A particle in a wavy disc with the harmonics 2 and 5

A hard wall follows (ρ cos t, ρ sin t), with ρ = 1 + 0.15 cos 2t + 0.05 cos 5t. Bound the lowest eigenvalue λ of the continuum −∇² inside.

Bounds, including those on the sums u and v, are rounded outwards (lower ones down, upper ones up). Percentages come from the printed bounds.

The area is 1.0125π, so Faber–Krahn gives λ ≥ 5.711. In polar coordinates, these two sums solve −∇²ψ = k²ψ exactly, for k = 2.42 and 2.49:

u = J₀(2.42r) − 0.01 J₁(2.42r) cos θ + 0.44 J₂(2.42r) cos 2θ − 0.11 J₃(2.42r) cos 3θ − 0.25 J₄(2.42r) cos 4θ + 4.2 J₅(2.42r) cos 5θ + 0.15 J₆(2.42r) cos 6θ − 34 J₇(2.42r) cos 7θ
v = J₀(2.49r) + 0.03 J₁(2.49r) cos θ + 0.45 J₂(2.49r) cos 2θ − 0.17 J₃(2.49r) cos 3θ − 0.23 J₄(2.49r) cos 4θ + 3.8 J₅(2.49r) cos 5θ + 0.53 J₆(2.49r) cos 6θ − 29 J₇(2.49r) cos 7θ

Along the part of the wall that symmetry doesn't repeat, with each term rounded to three decimals and left out if that gives zero:

t | r | u on the wall | v on the wall
0° | 1.200 | −0.226 − 0.004 + 0.213 − 0.032 − 0.030 + 0.157 + 0.001 − 0.070 = 0.009 | −0.256 + 0.010 + 0.219 − 0.052 − 0.030 + 0.161 + 0.006 − 0.072 = −0.014
15° | 1.143 | −0.171 − 0.004 + 0.181 − 0.021 − 0.013 + 0.033 + 0.013 = 0.018 | −0.203 + 0.011 + 0.187 − 0.034 − 0.013 + 0.034 + 0.014 = −0.004
30° | 1.032 | −0.047 − 0.004 + 0.098 + 0.009 − 0.071 − 0.001 + 0.023 = 0.007 | −0.082 + 0.012 + 0.102 + 0.009 − 0.072 − 0.003 + 0.023 = −0.011
45° | 0.965 | 0.037 − 0.004 + 0.014 + 0.015 − 0.043 − 0.012 = 0.007 | 0.001 + 0.011 + 0.024 + 0.015 − 0.044 − 0.012 = −0.005
60° | 0.950 | 0.056 − 0.003 − 0.091 + 0.020 + 0.007 + 0.028 − 0.008 = 0.009 | 0.021 + 0.008 − 0.096 + 0.033 + 0.007 + 0.029 + 0.002 − 0.008 = −0.004
75° | 0.918 | 0.098 − 0.001 − 0.152 + 0.013 − 0.006 + 0.046 + 0.012 = 0.010 | 0.063 + 0.004 − 0.160 + 0.021 − 0.006 + 0.048 + 0.012 = −0.018
90° | 0.850 | 0.191 − 0.161 − 0.009 = 0.021 | 0.157 − 0.170 − 0.010 − 0.001 = −0.024
105° | 0.822 | 0.230 + 0.001 − 0.133 − 0.010 − 0.004 − 0.028 − 0.006 = 0.050 | 0.197 − 0.004 − 0.141 − 0.016 − 0.004 − 0.029 − 0.006 = −0.003
120° | 0.900 | 0.123 + 0.003 − 0.086 − 0.017 + 0.006 − 0.022 + 0.005 = 0.012 | 0.088 − 0.008 − 0.091 − 0.029 + 0.006 − 0.023 + 0.001 + 0.005 = −0.051
135° | 1.035 | −0.051 + 0.004 − 0.017 + 0.019 + 0.058 + 0.019 = 0.032 | −0.086 − 0.010 − 0.028 + 0.019 + 0.060 + 0.019 = −0.026
150° | 1.118 | −0.145 + 0.004 + 0.103 + 0.012 + 0.101 − 0.001 − 0.038 = 0.036 | −0.179 − 0.011 + 0.107 + 0.012 + 0.103 − 0.004 − 0.040 = −0.012
165° | 1.117 | −0.144 + 0.004 + 0.179 + 0.020 − 0.012 − 0.030 − 0.011 = 0.006 | −0.177 − 0.012 + 0.186 + 0.032 − 0.012 − 0.031 − 0.012 = −0.026
180° | 1.100 | −0.125 + 0.005 + 0.205 + 0.027 − 0.023 − 0.108 + 0.001 + 0.040 = 0.022 | −0.159 − 0.013 + 0.213 + 0.044 − 0.023 − 0.111 + 0.004 + 0.041 = −0.004

A fine grid with a bound on the second derivative proves u ≥ 0.0049 and v ≤ −0.0017 on the whole wall. As v(0) = 1, a nodal domain of v lies inside, so λ ≤ 2.49² = 6.2001. If u were negative somewhere inside, that nodal domain would have the level 2.42², and so by Faber–Krahn an area of at least 0.9874π. For r ≤ 0.2, |Jₘ(x)| ≤ (x/2)ᵐ/m! gives u ≥ J₀(0.484) − 0.016 > 0. The remaining area 0.9725π is too small. So u is positive, and by Barta λ ≥ 2.42² = 5.8564. Linear programs for the coefficients, which must leave a margin for the gaps in the grid, give:

highest order | lower | upper | gap/upper | time
0 | 4.01 | 8.61 | 53% | 0.3 s
1 | 4.28 | 8.06 | 47% | 0.3 s
2 | 5.38 | 6.66 | 19% | 0.4 s
4 | 5.40 | 6.63 | 19% | 0.6 s
7 | 5.91 | 6.17 | 4.2% | 0.8 s
11 | 5.97 | 6.11 | 2.3% | 1.1 s
17 | 6.021 | 6.061 | 0.66% | 1.6 s

The best lower bound, 6.021, beats Faber–Krahn by 5.4%.